Choosing N-representability conditions beyond P, Q and G: 6 electrons in 8 orbitals of Fe(CH₂)(CH)⁻ with its Fe–C5 bond stretched to 2.20 Å

Fe(CH₂)(CH)⁻, linear at the metal, with its Fe–C5 bond stretched from 1.69 to 2.20 Å. It lies in the yz plane. Bond lengths in Å: Fe–C2 1.83. We keep 6 electrons in 8 localized ROHF/def2-SVP orbitals of the quintet, and freeze the other 36. Filled in the mean field: 1 = πx(Fe–C2). Half filled: 2 = px(C5), 3 = dxy(Fe), 4 = py(C5), 5 = d(Fe). Empty: 6 = πx*(Fe–C2), 7 = outer πx(Fe–C5), 8 = outer πy(Fe–C5). Outer orbitals lie beyond the valence shells.

H = Σ h_pq E_pq + ½ Σ (pq|rs)(E_pq E_rs − δ_qr E_ps), where E_pq = a_p†a_q + b_p†b_q, and a and b annihilate up and down electrons. Our bounds are for this finite model, defined by these rounded integrals, with h_pq = h_qp, (pq|rs) = (qp|rs) = (rs|pq) and all others zero. Repulsion integrals under 4 were replaced by their mean field. All energies are in millihartree.
h11 = −1398, h22 = −1367, h33 = −2282, h44 = −1364, h55 = −2210, h66 = −2070, h77 = −1069, h88 = −1036, h12 = 29, h16 = −327, h17 = −100, h26 = 95, h27 = 14, h48 = 29, h67 = −6
(11|11) = 426, (11|22) = 145, (11|33) = 330, (11|44) = 145, (11|55) = 323, (11|66) = 362, (11|77) = 233, (11|88) = 196, (22|22) = 507, (22|33) = 231, (22|44) = 460, (22|55) = 230, (22|66) = 229, (22|77) = 284, (22|88) = 329, (33|33) = 919, (33|44) = 232, (33|55) = 811, (33|66) = 760, (33|77) = 336, (33|88) = 321, (44|44) = 514, (44|55) = 233, (44|66) = 228, (44|77) = 269, (44|88) = 352, (55|55) = 826, (55|66) = 717, (55|77) = 320, (55|88) = 322, (66|66) = 747, (66|77) = 321, (66|88) = 297, (77|77) = 294, (77|88) = 274, (88|88) = 328
(13|13) = 4, (15|15) = 4, (16|16) = 79, (17|17) = 17, (24|24) = 25, (26|26) = 10, (27|27) = 43, (28|28) = 7, (35|35) = 31, (36|36) = 30, (37|37) = 7, (38|38) = 6, (47|47) = 4, (48|48) = 69, (56|56) = 29, (57|57) = 4, (58|58) = 15, (67|67) = 13, (78|78) = 13
(11|16) = −37, (11|17) = −18, (11|26) = −18, (11|27) = 10, (11|48) = 11, (11|67) = 29, (22|12) = −4, (22|16) = 30, (22|17) = 16, (22|26) = 34, (22|27) = −86, (22|48) = −98, (22|67) = −35, (33|12) = −10, (33|16) = 164, (33|17) = 46, (33|26) = −49, (33|27) = 20, (33|48) = 22, (33|67) = 20, (44|12) = −4, (44|16) = 30, (44|17) = 15, (44|26) = 29, (44|27) = −78, (44|48) = −113, (44|67) = −31, (55|12) = −10, (55|16) = 150, (55|17) = 41, (55|26) = −45, (55|27) = 17, (55|48) = 22, (55|67) = 19, (66|12) = −10, (66|16) = 140, (66|17) = 33, (66|26) = −47, (66|27) = 16, (66|48) = 15, (66|67) = 24, (77|16) = 35, (77|17) = 20, (77|26) = −4, (77|27) = −9, (77|48) = −21, (77|67) = −13, (88|16) = 39, (88|17) = 20, (88|26) = 5, (88|27) = −31, (88|48) = −48, (88|67) = −17
(12|16) = −4, (13|36) = 10, (15|56) = 9, (16|17) = 27, (16|26) = −11, (17|67) = −4, (24|28) = −6, (24|47) = −6, (24|78) = 9, (26|27) = −16, (26|48) = −16, (26|67) = −4, (27|48) = 43, (27|67) = 6, (28|47) = 5, (35|78) = −6, (37|58) = −7, (48|67) = 10

How cheaply can we bound the energy E of the lowest quintet to within 3? The variational 2-RDM (two-electron reduced density matrix) lower bound, or bootstrap, is a semidefinite program. Its unknowns are the one- and two-body moments (expectation values), and it minimizes ⟨H⟩ under conditions that the true state meets. The moments that it finds, the minimizer, need not be those of any state. They can be taken real, and averaged over spin rotations and the changes of orbitals' signs that leave H unchanged. For an open shell, averaging over rotations makes the program smaller but the bound weaker. We start with the sum rules ⟨N⟩ = 6, ⟨E_pq N⟩ = 6⟨E_pq⟩ and ⟨S²⟩ = 6, and with ⟨O†O⟩ ≥ 0 for every O that removes two electrons (the P condition), adds two (Q) or moves one (G). At each step we try further conditions, going on to larger ones, up to a limit, if none gains much. We shortlist them by their results, and from that list keep the cheapest that meets the target, or else the cheapest that gains at least nine tenths as much as the best.

For orbital 1, say, α1 = a1†a1, β1 = b1†b1, α1′ = 1 − α1, n1 = E11, m1 = 2 − n1, q1 = n1 − 1, S1 is its spin, and z1, s1 and d1 project on zero, single and double occupation. A configuration lists the number of electrons in each orbital. The upper bound comes from a truncated configuration-interaction (CI) trial state, here CI in the configurations 21111000, 11111100, 01111200 and 01111110, at −5588.50. Its main configurations, with their weights rounded down, are 21111000 94.9%, 11111100 3.2%, 01111200 1.4%, 01111110 0.32%. We build several such states with the help of full CI, which is affordable here, and pick one with a small error. Full CI also guides the search, by showing how much is left to gain. Numbers are computed in floating point unless they are called proved. Proved bounds are rounded outwards. Unproved energies and gains can be off by 1 in their last digit, as we round them so that they add up. Working uses the printed numbers, an expectation value given without working uses the unrounded moments, and a 0 may be a small number rounded.

Step 1. P, Q and G give −5603.92, which leaves a gap of 15.42. We show a few of the moments, rounded, in units of 10⁻³. We mostly pick ones that differ a lot from the trial state's, or that a test below depends on.
moment | meaning | trial state | minimizer
d6 | πx*(Fe–C2) doubly occupied | 14 | 42
m1 | holes in πx(Fe–C2) | 68 | 154
n6 | electrons in πx*(Fe–C2) | 65 | 142
q3n6 | excess electrons in dxy(Fe) times electrons in πx*(Fe–C2) | 0 | −82
q3n7 | excess electrons in dxy(Fe) times electrons in outer πx(Fe–C5) | 0 | −7
S5·S6 | spin correlation of d(Fe) and πx*(Fe–C2) | 7 | 28
E61 | an electron from πx(Fe–C2) to πx*(Fe–C2) | 143 | 184
Against the trial state, the minimizer changes the terms of H that move no electrons by +26.8. Among the others, it saves most on moving an electron from πx(Fe–C2) to πx*(Fe–C2) (−11.0), then a pair from πx(Fe–C2) to πx*(Fe–C2) (−9.9), then two electrons from px(C5) and py(C5) to outer πx(Fe–C5) and outer πy(Fe–C5) (−6.7).

Erdahl's T1 condition is ⟨O†O + OO†⟩ ≥ 0 for any sum O of products of three annihilators. The three-body terms cancel. T2 is like T1, but for products of a creator followed by two annihilators. The negative eigenvalues of the whole T1 matrix, over spin orbitals, add up to −378 in those units, with most weight on products of the orbitals 156 (11%), 146 (11%), 126 (8%) and 236 (6%). Those of T2 add up to −1616, led by 6†16 (3%), 6†56 (3%), 1†15 (3%) and 4†16 (3%).

To find the numbered tests, we scan thousands of simple inequalities at the minimizer, and pick a few that it breaks, favouring short ones with a large estimated gain.

(1) The spin of d(Fe) can couple to πx*(Fe–C2) only while that holds one electron, and S5·S6 is −¾ in a singlet and ¼ in a triplet. So S5·S6 ≤ ¼ s6.
⟨¼ s6 − S5·S6⟩ = ¼(58) − 28 = −13.5, which is impossible. The trial state gives 1.7.

(2) An odd number of electrons in πx*(Fe–C2) and outer πx(Fe–C5) leaves a net spin. With Y = 2 q3 + n6 + n7 − 1 and T = S6 + S7, Y + 2Tz is odd, so its square is at least 1, and averaging over rotations gives 3Y² + 4T² ≥ 3.
⟨Y²⟩ = ⟨5 − 4 q3 − n6 − n7 − 4 s3 + 2 d6 + 2 d7 + 4 q3n6 + 4 q3n7 + 2 n6n7⟩ = 5000 − 4(−33) − 142 − 14 − 4(967) + 2(42) + 2(2) + 4(−82) + 4(−7) + 2(17) = 874
⟨T²⟩ = ⟨¾ s6 + ¾ s7 + 2 S6·S7⟩ = ¾(58) + ¾(10) + 2(−5) = 41
⟨3Y² + 4T² − 3⟩ = 3(874) + 4(41) − 3000 = −214, which is impossible. The trial state gives 1.1.

Braces limit O to some orbitals. Three sets in braces give the orbitals for each of O's three factors. Doublet or quartet limits O to that spin. We can ask that a few orbitals have a positive reduced density matrix, with only the electron numbers and spins that the other orbitals can complete. Its higher moments are new unknowns, shared with any other condition on those orbitals.
A condition's cost is its number of Lagrange multipliers: one for an equation or inequality, and r(r + 1)/2 for each spin block with r rows, which makes 6304 for P, Q and G. Its least eigenvalue is that of its matrix at the current minimizer, in the moments' units, with a row for each distinct product of operators. Its gain is the rise in the bound when we add it and solve again. A density matrix has a row for each allowed state. Higher moments are chosen to make the least eigenvalue as large as possible, even where kept conditions share them.
To search for good orbitals for a type of condition, we estimate the gains of many choices, solve with up to three of the most promising, and list the best. Other candidates may just take the orbitals of a numbered test. In all we solve with 19 conditions, and list 12. From a long list like this one we also drop some at random, but never the best of all.
condition | cost | least eigenvalue | gain
(2) alone | 1 | – | 0.12
(1) alone | 1 | – | 0.24
(1) for every choice of orbitals | 56 | – | 0.27
density matrix of {3,6,7} | 77 | −0.89 | 0.19
density matrix of {1,3,6} | 77 | −3.1 | 1.58
T1 on {1,2,6,7} | 220 | −17 | 1.00
T1 on {1,6}{1,3,6}{2,4,5,7} | 606 | −20 | 0.96
quartet T1 on {1,2,3,4,5,6,7} | 630 | 0.33 | 0.00
density matrices of {1,2,3,6} and {1,3,5,6} | 874 | −1.3 | 8.56
T1 on {1,2,5,6,7} | 875 | −24 | 1.67
quartet T1 | 1596 | 0.33 | 0.00
quartet T2 on {1,6,7}†{1,3,4,6,7,8}{2,3,4,6,7,8} | 2016 | −2.0 | 0.05
We keep the density matrices of {1,2,3,6} and {1,3,5,6}, and the gap falls to 6.86.

Step 2. The unit is now 10⁻⁴.
moment | meaning | trial state | minimizer
d8 | outer πy(Fe–C5) doubly occupied | 0 | 32
S1·S2 | spin correlation of πx(Fe–C2) and px(C5) | −36 | 77
S1·S4 | spin correlation of πx(Fe–C2) and py(C5) | −35 | 187
S4·S6 | spin correlation of py(C5) and πx*(Fe–C2) | 83 | 154
E72E84 | electrons from px(C5) to outer πx(Fe–C5) and from py(C5) to outer πy(Fe–C5) | 0 | −842

The negative eigenvalues of T1 add up to −1674, led by 146 (14%), 256 (7%), 125 (6%) and 147 (5%).

(3) While py(C5) holds one electron, the other orbitals have spin 3/2 or 5/2, to make 2 in all. Then S4·S = ½(S² + S4² − (S − S4)²) is 3/2 or −1. So S4·S ≤ (3/2) s4.
⟨S4·S⟩ = ⟨¾ s4 + S1·S4 + S2·S4 + S3·S4 + S4·S5 + S4·S6 + S4·S7 + S4·S8⟩ = ¾(9939) + 187 + 2477 + 2471 + 2469 + 154 + 2 + (−21) ≈ 15193
⟨(3/2) s4 − S4·S⟩ = (3/2)(9939) − 15193 = −284.5, which is impossible. The trial state gives 0.

(4) The spin of outer πy(Fe–C5) can't pair fully with px(C5) and py(C5) at once. They have spin j ≤ 1, and its product with a spin ½ is at least −(j + 1)/2. So S8·(S2 + S4) ≥ −s8.
⟨s8 + S2·S8 + S4·S8⟩ = 4 + (−12) + (−21) = −29, which is impossible. The trial state gives 0.

We solve with 8 conditions, and list 6.
condition | cost | least eigenvalue | gain
(4) alone | 1 | – | 0.14
(3) alone | 1 | – | 0.44
density matrix of {2,4,8} | 77 | −2.3 | 0.33
density matrices of {1,4,5}, {1,4,6} and {4,7,8} | 231 | −23 | 0.87
density matrix of {2,4,7,8} | 437 | −2.6 | 1.56
T1 on {1,2,4,6,7} | 875 | −144 | 0.61
We keep the density matrix of {2,4,7,8}, and the gap falls to 5.30.

Step 3.
moment | meaning | trial state | minimizer
s4 | py(C5) singly occupied | 10000 | 9937
m1n6 | holes in πx(Fe–C2) times electrons in πx*(Fe–C2) | 969 | 1168
S1·S4 | spin correlation of πx(Fe–C2) and py(C5) | −35 | 132
S2·S6 | spin correlation of px(C5) and πx*(Fe–C2) | 83 | −18
E72E84 | electrons from px(C5) to outer πx(Fe–C5) and from py(C5) to outer πy(Fe–C5) | 0 | −502

The negative eigenvalues of T1 add up to −1479, led by 146 (15%), 256 (9%), 125 (6%) and 234 (6%).

(5) Let T = S4 + S8, the spin of py(C5) and outer πy(Fe–C5), and R = S − T. They must couple to spin 2, so T·S = ½(S² + T² − R²) is 0 if T² = 0, and otherwise has these ranges: T² = ¾, −1 to 3/2; T² = 2, −2 to 3. So 2 T² − T·S ≥ 0.
⟨T²⟩ = ⟨¾ s4 + ¾ s8 + 2 S4·S8⟩ = ¾(9937) + ¾(48) + 2(−10) ≈ 7469
⟨T·R⟩ = ⟨S1·S4 + S2·S4 + S3·S4 + S4·S5 + S4·S6 + S4·S7 + S1·S8 + S2·S8 + S3·S8 + S5·S8 + S6·S8 + S7·S8⟩ = 132 + 2476 + 2496 + 2474 + 129 + 4 + 2 + (−7) + 2 + 3 + 3 + 8 = 7722
With T·S = T² + T·R, ⟨2 T² − T·S⟩ = ⟨T² − T·R⟩ = 7469 − 7722 = −253, which is impossible. The trial state gives 0.

(6) This tests the amplitude for moving an electron from πx(Fe–C2) to πx*(Fe–C2) with the T2 operators u = a4†a1a6, v = b4†b1a6, w = b4†a1b1 and x = b4†a6b6, writing (u,v) for ⟨u†v + vu†⟩.
(u,u) = ⟨α1α4′α6 + α1′α4α6′⟩ = ⟨¼ m1 + ¼ n6 + ¼ m1q4 − ¼ m1n6 − ¼ q4n6 − ⅓ S1·S4 + ⅓ S1·S6 − ⅓ S4·S6⟩ = 4
(v,v) = ⟨β1β4′α6 + β1′β4α6′⟩ = ⟨¼ m1 + ¼ n6 + ¼ m1q4 − ¼ m1n6 − ¼ q4n6 − ⅓ S1·S4 − ⅓ S1·S6 + ⅓ S4·S6⟩ = 136
(w,w) = ⟨α1β1β4′ + α1′β1′β4⟩ = ⟨½ − ½ m1 − ½ q4 + z1 + ½ m1q4⟩ = 4809
(x,x) = ⟨β4′α6β6 + β4α6′β6′⟩ = ⟨½ + ½ q4 − ½ n6 + d6 − ½ q4n6⟩ = 4761
(u,v) = ⟨a1†b4†b1a4⟩ = ⟨−⅔ S1·S4⟩ = −88
(u,w) = ⟨a6†b4†b1a4⟩ = ⟨⅙ E61 + ⅙ E61q4 + ⅓ E41E64⟩ = −132
(u,x) = ⟨−a4†b6†b4a1⟩ = ⟨−⅙ E61 − ⅙ E61q4 − ⅓ E41E64⟩ = 132
(v,w) = ⟨−a6†a1 + a6†a1β1′ + a6†a1β4⟩ = ⟨−⅙ E61 + ½ E61m1 + ⅓ E61q4 + ⅙ E41E64⟩ = −557
(v,x) = ⟨b6†b1β4 − b6†b1α6⟩ = ⟨⅙ E61 − ½ E61n6 + ⅙ E61q4 − ⅙ E41E64⟩ = 557
(w,x) = ⟨a6†b6†b1a1⟩ = ⟨½ E61²⟩ = −1197
For O = 10u + 9v + w − x, (O,O) = 100(4) + 81(136) + 4809 + 4761 + 180(−88) + 20(−132) − 20(132) + 18(−557) − 18(557) − 2(−1197) = −17792, which is impossible. The trial state gives 2555.

We solve with 9 conditions, and list 7.
condition | cost | least eigenvalue | gain
(6) alone | 1 | – | 0.08
(5) alone | 1 | – | 0.45
(5) for every choice of orbitals | 28 | – | 0.45
density matrix of {1,4,6} | 77 | −18 | 0.19
density matrices of {1,3,4}, {1,4,5}, {1,4,6} and {2,3,4} | 308 | −19 | 0.48
density matrix of {1,2,4,6} | 437 | −6.3 | 0.68
T1 on {2,6,7}{4,5,8}{1,4,5,6} | 1953 | −120 | 0.50
We keep the density matrix of {1,2,4,6}, and the gap falls to 4.62.

Step 4.
moment | meaning | trial state | minimizer
m1q5 | holes in πx(Fe–C2) times excess electrons in d(Fe) | 0 | −59
S1·S2 | spin correlation of πx(Fe–C2) and px(C5) | −36 | 39
S1·S4 | spin correlation of πx(Fe–C2) and py(C5) | −35 | 28
E21E62 | electrons from πx(Fe–C2) to px(C5) and from px(C5) to πx*(Fe–C2) | −1480 | −848
E72E84 | electrons from px(C5) to outer πx(Fe–C5) and from py(C5) to outer πy(Fe–C5) | 0 | −453
Against the trial state, the minimizer changes the terms of H that move no electrons by +7.9. Among the others, it saves most on moving two electrons from px(C5) and py(C5) to outer πx(Fe–C5) and outer πy(Fe–C5) (−3.5), then two electrons from px(C5) and py(C5) to πx*(Fe–C2) and outer πy(Fe–C5) (−1.8), then an electron from px(C5) to πx*(Fe–C2) (−1.1).

The negative eigenvalues of T1 add up to −976, led by 256 (12%), 125 (9%), 346 (7%) and 134 (6%). Those of T2 add up to −5083, led by 1†25 (2%), 2†56 (2%), 5†12 (2%) and 6†18 (2%).

(7) This tests the amplitude for moving an electron from πx(Fe–C2) to πx*(Fe–C2) with the T2 operators u = E52a1 and v = E56a2.
(u,u) = ⟨½ + ½ q2 − ½ q5 − ½ m1q2 + ½ m1q5 − ½ q2q5 − 2 S2·S5⟩ = 5000 + ½(6) − ½(−36) − ½(3) + ½(−59) − ½(−7) − 2(2485) = 23.5
(v,v) = ⟨½ − ½ q2 + ½ q5 − ½ q2q5 + ½ q2n6 − ½ q5n6 − 2 S5·S6⟩ = 5000 − ½(6) + ½(−36) − ½(−7) + ½(−25) − ½(−52) − 2(83) = 4830
(u,v) = ⟨½ E21E62 − ½ E51E65⟩ = ½(−848) − ½(−2273) = 712.5
For O = 8u − v, (O,O) = 64(23.5) + 4830 − 16(712.5) = −5066, which is impossible. The trial state gives 1886. Mixing in 5066/6952 ≈ 73% of the trial state would repair it, so alone it can close at most that much of the gap.

(8) Let T = S1 + S3 + S5, the spin of πx(Fe–C2), dxy(Fe) and d(Fe), and R = S − T. They must couple to spin 2, so T·S = ½(S² + T² − R²) is 0 if T² = 0, and otherwise has these ranges: T² = ¾, −1 to 3/2; T² = 2, −2 to 3; T² = 15/4, −3 to 9/2. So 3 + 6 T² − 5 T·S ≥ 0.
⟨T²⟩ = ⟨¾ s1 + ¾ s3 + ¾ s5 + 2 S1·S3 + 2 S1·S5 + 2 S3·S5⟩ = ¾(389) + ¾(9987) + ¾(9961) + 2(−174) + 2(−168) + 2(2488) ≈ 19545
⟨T·R⟩ = ⟨S1·S2 + S1·S4 + S1·S6 + S1·S7 + S1·S8 + S2·S3 + S3·S4 + S3·S6 + S3·S7 + S3·S8 + S2·S5 + S4·S5 + S5·S6 + S5·S7 + S5·S8⟩ = 39 + 28 + (−66) + (−2) + 2 + 2381 + 2494 + 84 + 12 + 0 + 2485 + 2484 + 83 + 11 + 1 = 10036
With T·S = T² + T·R, ⟨3 + 6 T² − 5 T·S⟩ = ⟨3 + T² − 5 T·R⟩ = 30000 + 19545 − 5(10036) = −635, which is impossible. The trial state gives 33.

We solve with 22 conditions, and list 12.
condition | cost | least eigenvalue | gain
(7) alone | 1 | – | 0.03
(8) alone | 1 | – | 0.35
density matrix of {1,2,5,6} | 437 | −5.4 | 0.38
T1 on {4,5}{2,3,5}{1,3,4,5,6,7} | 1415 | −52 | 0.18
T1 on {1,3,5}{1,4,5}{2,4,6,7} | 1662 | −40 | 0.18
T1 on {2,6,7}{4,5,8}{1,4,5,6} | 1953 | −62 | 0.11
T1 on {1,3,5}{1,4,5}{2,3,4,5,6,7} | 2206 | −40 | 0.19
T2 on {1,2,3,4,5,6}†{2,4}{1,3,4,5} | 4998 | −64 | 0.21
T1 on {1,2,3,4,5,6,7} | 6958 | −68 | 0.45
all of T1 | 15792 | −68 | 0.55
quartet T2 | 25200 | −15 | 0.15
T2 on {1,2,3,4,5,6,7}†{1,2,4,8}{1,2,3,4,5} | 28504 | −73 | 0.43
We keep all of T1, and the gap falls to 4.07.

Step 5.
moment | meaning | trial state | minimizer
s2 | px(C5) singly occupied | 10000 | 9938
m1n7 | holes in πx(Fe–C2) times electrons in outer πx(Fe–C5) | 65 | 114
S1·S2 | spin correlation of πx(Fe–C2) and px(C5) | −36 | 8
S1·S4 | spin correlation of πx(Fe–C2) and py(C5) | −35 | −2
E72E84 | electrons from px(C5) to outer πx(Fe–C5) and from py(C5) to outer πy(Fe–C5) | 0 | −462

The whole T1 matrix has hardly any negative part. The negative eigenvalues of T2 add up to −1106, led by 7†68 (4%), 2†56 (2%), 4†36 (2%) and 5†12 (2%).

(9) This tests the spins and occupations of πx(Fe–C2), outer πx(Fe–C5) and outer πy(Fe–C5) with the T2 operators u = E81a7 and v = E87a1.
(u,u) = ⟨n7 − ½ m1n7 + ½ m1n8 − ½ n7n8 − 2 S1·S8⟩ = 67 − ½(114) + ½(35) − ½(41) − 2(8) = −9, which is already impossible
(v,v) = ⟨n7 − ½ m1n7 + ½ m1n8 − ½ n7n8 − 2 S7·S8⟩ = 67 − ½(114) + ½(35) − ½(41) − 2(7) = −7, which is already impossible
(u,v) = ⟨−½ n7 + ¼ m1n7 − ¼ m1n8 + ¼ n7n8 − S1·S7 + S1·S8 + S7·S8⟩ = −½(67) + ¼(114) − ¼(35) + ¼(41) − 0 + 8 + 7 = 11.5
For O = u − v, (O,O) = −9 + (−7) − 2(11.5) = −39, which is impossible. The trial state gives 0.

(10) Let T = S4 + S8, the spin of py(C5) and outer πy(Fe–C5), and R = S − T. They must couple to spin 2, so T·S = ½(S² + T² − R²) is 0 if T² = 0, and otherwise has these ranges: T² = ¾, −1 to 3/2; T² = 2, −2 to 3. So 3 + 6 T² − 5 T·S ≥ 0.
⟨T²⟩ = ⟨¾ s4 + ¾ s8 + 2 S4·S8⟩ = ¾(9965) + ¾(41) + 2(−7) = 7490.5
⟨T·R⟩ = ⟨S1·S4 + S2·S4 + S3·S4 + S4·S5 + S4·S6 + S4·S7 + S1·S8 + S2·S8 + S3·S8 + S5·S8 + S6·S8 + S7·S8⟩ = −2 + 2479 + 2474 + 2470 + 85 + 1 + 8 + (−5) + 5 + 6 + 5 + 7 = 7533
With T·S = T² + T·R, ⟨3 + 6 T² − 5 T·S⟩ = ⟨3 + T² − 5 T·R⟩ = 30000 + 7490.5 − 5(7533) = −174.5, which is impossible. The trial state gives 0.

T2′ extends T2 by letting each of its two squares add its own single annihilators, on any of the same orbitals, to O.
condition | cost | least eigenvalue | gain
(10) alone | 1 | – | 0.11
T2 on {8}†{1}{7} | 4 | −7.1 | 0.04
(10) for every choice of orbitals | 28 | – | 0.11
quartet T1 | 1596 | 40 | 0.00
T2′ on {1,3,4,5,6,7,8}†{1,2,4,5,6}{1,2,3,4,5,6,7} | 64816 | −37 | 1.29
We keep T2′ on {1,3,4,5,6,7,8}†{1,2,4,5,6}{1,2,3,4,5,6,7}, and the gap falls to 2.78.

These five additions cost 82356, and meet the target. Leaving out each addition in turn would lose 0.14, 0.24, 0.04, 0.02 and 1.29. So all of T1, the costliest that the target can spare, could now be dropped, which would save 15792 and leave a gap of 2.80. For comparison, P, Q and G would leave 11.35 with all of T1 at a cost of 15792, or 2.80 with all of T2′ at a cost of 164856.

For the member of the multiplet with Sz = S, which S₊ annihilates, instead of the average over rotations, P, Q and G alone would cost 18200 and leave an energy gap of 4.34.

For the conditions that we kept, the Lagrange multipliers write H as a constant plus terms with nonnegative expectation values (a sum-of-squares certificate, too long to print). Rounding them and the trial state, checking in exact arithmetic and rounding the result outwards proves −5591.29 ≤ E ≤ −5588.49.
Evaluating the certificate in the trial state shows where the remaining gap is, rounded so as to add up: 0.05 in P, 0.09 in Q, 0.34 in G, 0.06 in the density matrices of {1,2,3,6} and {1,3,5,6}, 0.54 in the density matrix of {2,4,7,8}, 0.06 in the density matrix of {1,2,4,6}, 0.04 in all of T1 and 1.60 in T2′ on {1,3,4,5,6,7,8}†{1,2,4,5,6}{1,2,3,4,5,6,7}. Full CI gives −5590.73, so 2.23 of the gap is the trial state's own error.